Lower bounds from smaller clusters, for t d π⁻ π⁻

Four point charges move in continuous three-dimensional space, with H = Σ pᵢ²/2mᵢ + Σᵢ<ⱼ qᵢqⱼ/rᵢⱼ and ħ = 1. Particles 1 to 4 are t, d, π⁻, π⁻, with charges +1, +1, −1, −1 and masses 26.58, 17.75, 1.321, 1.321 in muon masses, so that energies are in muonic hartree. Only Coulomb forces act, and nothing decays. E is the bottom of the spectrum, at zero total momentum, with identical particles symmetric in space. Labels such as 13 name groups of particles. Bound E by splitting H.

Bounds are rounded outwards (lower ones down, upper ones up), with the hydrogen molecules' inverse masses rounded down. Gaps, and percentages of them, come from the printed numbers.

If H is split into pieces, E is at least the sum of their ground energies. An attraction −g/r with kinetic energy νk²/2, where the momentum k is conjugate to the separation, has the ground energy −g²/(2ν). An isolated pair has ν = 1/mᵢ + 1/mⱼ:
attracting pairs | g | ν | energy alone
13, 14 | 1 | 1/26.58 + 1/1.321 | −0.6292
23, 24 | 1 | 1/17.75 + 1/1.321 | −0.6147

Drop the repulsions (12, 34) and divide each particle's kinetic energy equally among its attractions. Rounded down, the pairs get ν₁₃ = ν₁₄ = 0.3973; ν₂₃ = ν₂₄ = 0.4066, so E ≥ −½[2 × 1/0.3973 + 2 × 1/0.4066] ≥ −4.9765. Tuning the shares was found to gain under 1%.

At zero total momentum p₁ can be eliminated, and any combination Σcₙpₙ with cⱼ − cᵢ = 1 (and c₁ = 0) is conjugate to the separation of i and j. A semidefinite program picks
k₁₃ = 0.209p₂ + p₃ + 0.112p₄, ν₁₃ = 0.488
k₁₄ = 0.209p₂ + 0.112p₃ + p₄, ν₁₄ = 0.488
k₂₃ = −0.227p₂ + 0.773p₃ − 0.095p₄, ν₂₃ = 0.493
k₂₄ = −0.227p₂ − 0.095p₃ + 0.773p₄, ν₂₄ = 0.493
To three decimals, Σνk² is 0.093p₂² + 0.793p₃² + 0.793p₄² + 0.075p₂·p₃ + 0.075p₂·p₄ + 0.074p₃·p₄, and twice the kinetic energy is 0.094p₂² + 0.795p₃² + 0.795p₄² + 0.075p₂·p₃ + 0.075p₂·p₄ + 0.075p₃·p₄. Unrounded, the latter minus the former is positive semidefinite. So E ≥ −½[2 × 1/0.488 + 2 × 1/0.493] ≥ −4.0776.

A triple can also keep part of a repulsion. Each takes a positive part of the kinetic form, which fixes its three ν (rounded here, with their shares of the isolated values; the rest of each is spent in triples that lack that pair). Its energy is at least inf (hφ)/φ for its Hamiltonian h and any φ > 0 (Barta). Here log φ is a polynomial of 255 terms in compactified distances, and Bernstein expansions verify the infimum. With optimized shares:
134: potential −0.46/r₁₃ − 0.46/r₁₄ + 0.5/r₃₄, with ν₁₃ = 0.2495 (31%), ν₁₄ = 0.2495 (31%), ν₃₄ = 0.2142 (14%). Its pair 13 alone would have −0.4240, and the triple is above −0.42912.
234: potential −0.46/r₂₃ − 0.46/r₂₄ + 0.5/r₃₄, with ν₂₃ = 0.2558 (31%), ν₂₄ = 0.2558 (31%), ν₃₄ = 0.2149 (14%). Its pair 23 alone would have −0.4136, and the triple is above −0.41909.
123 (and likewise 124): potential −0.54/r₁₃ − 0.54/r₂₃ + 0.5/r₁₂, with ν₁₃ = 0.4330 (54%), ν₂₃ = 0.4411 (54%), ν₁₂ = 0.0016 (1.7%). Its pair 13 alone would have −0.3367, and the triple is above −0.42173.
So E ≥ −0.42912 − 0.41909 − 2 × 0.42173 ≥ −1.6917.

Alternatively, keep all six forces. At each distance R of its nuclei, a hydrogen molecule's electrons lie above the clamped curve W(R), which includes 1/R and is bounded below separately. Let −ε(s) be the resulting lower bound on the nuclear motion sk²/2 + W, so that ε(0) = 1.1746. Let 3 and 4 play the molecule's electrons, with an inverse mass of at least a = 0.757, and keep only the relative motion of 1 and 2, whose inverse masses, rounded down, add up to ν = 0.09395. Scaling gives s = ν/a ≥ 0.12, and E ≥ −ε/a = −1.0824/0.757 ≥ −1.4299. Better, give a share θ of the whole potential to this molecule, with a = 0.7562, and the rest to a second, of opposite charges, in which 1 and 2 play the electrons, with inverse mass b = 0.02248. What is left lets the nuclei vibrate with s = (0.09395 − 2b)/a ≥ 0.064 and (1.514 − 2a)/b ≥ 0.071. So E ≥ −1.1045θ²/a − 1.1012(1 − θ)²/b, whose maximum, near θ = 0.971, is at least −1.4184.

From above, 200 correlated Gaussians give E ≤ −1.3587, in ball arithmetic. Relative to that energy:
pieces | E ≥ | gap | seconds
pairs, equal shares | −4.9765 | 266% | –
pairs, mixed momenta | −4.0776 | 200% | 0.04
triples | −1.6917 | 25% | 85
one hydrogen molecule | −1.4299 | 5.2% | –
two hydrogen molecules | −1.4184 | 4.4% | –
Thus −1.4184 ≤ E ≤ −1.3587, from the row for two hydrogen molecules. Triples close 88% of the gap that pairs leave.

The rest is uncertified. The triples' own trial energies add up to −1.6772, so up to about 4.4% of their gap comes from bounding them, and the rest from the splitting. With the repulsions dropped, the best triples would give about −3.89. In the Gaussian state the repulsion is 0.734 (12) and 0.644 (34), or 51% of the pairs' gap of 2.7189. Each triple's mean in that state exceeds its bound. The last column is the loss, relative to |E|, of the best splitting without that triple and its copies.
triple | mean | excess, over all copies | loss without it
134 | −0.30491 | 0.12421 | 17%
234 | −0.29234 | 0.12675 | 17%
123 (×2) | −0.38074 | 0.08198 | 90%

The relaxations' optimal ⟨1/r⟩, beside the Gaussian state's:
pairs | coupling | pairs' optimum | triples' optimum | Gaussians
12 | +1 | dropped | 0.64 | 0.734
13, 14 | −1 | 2.05 | 1.1 | 1.03
23, 24 | −1 | 2.03 | 1.1 | 1.01
34 | +1 | dropped | 0.30 | 0.644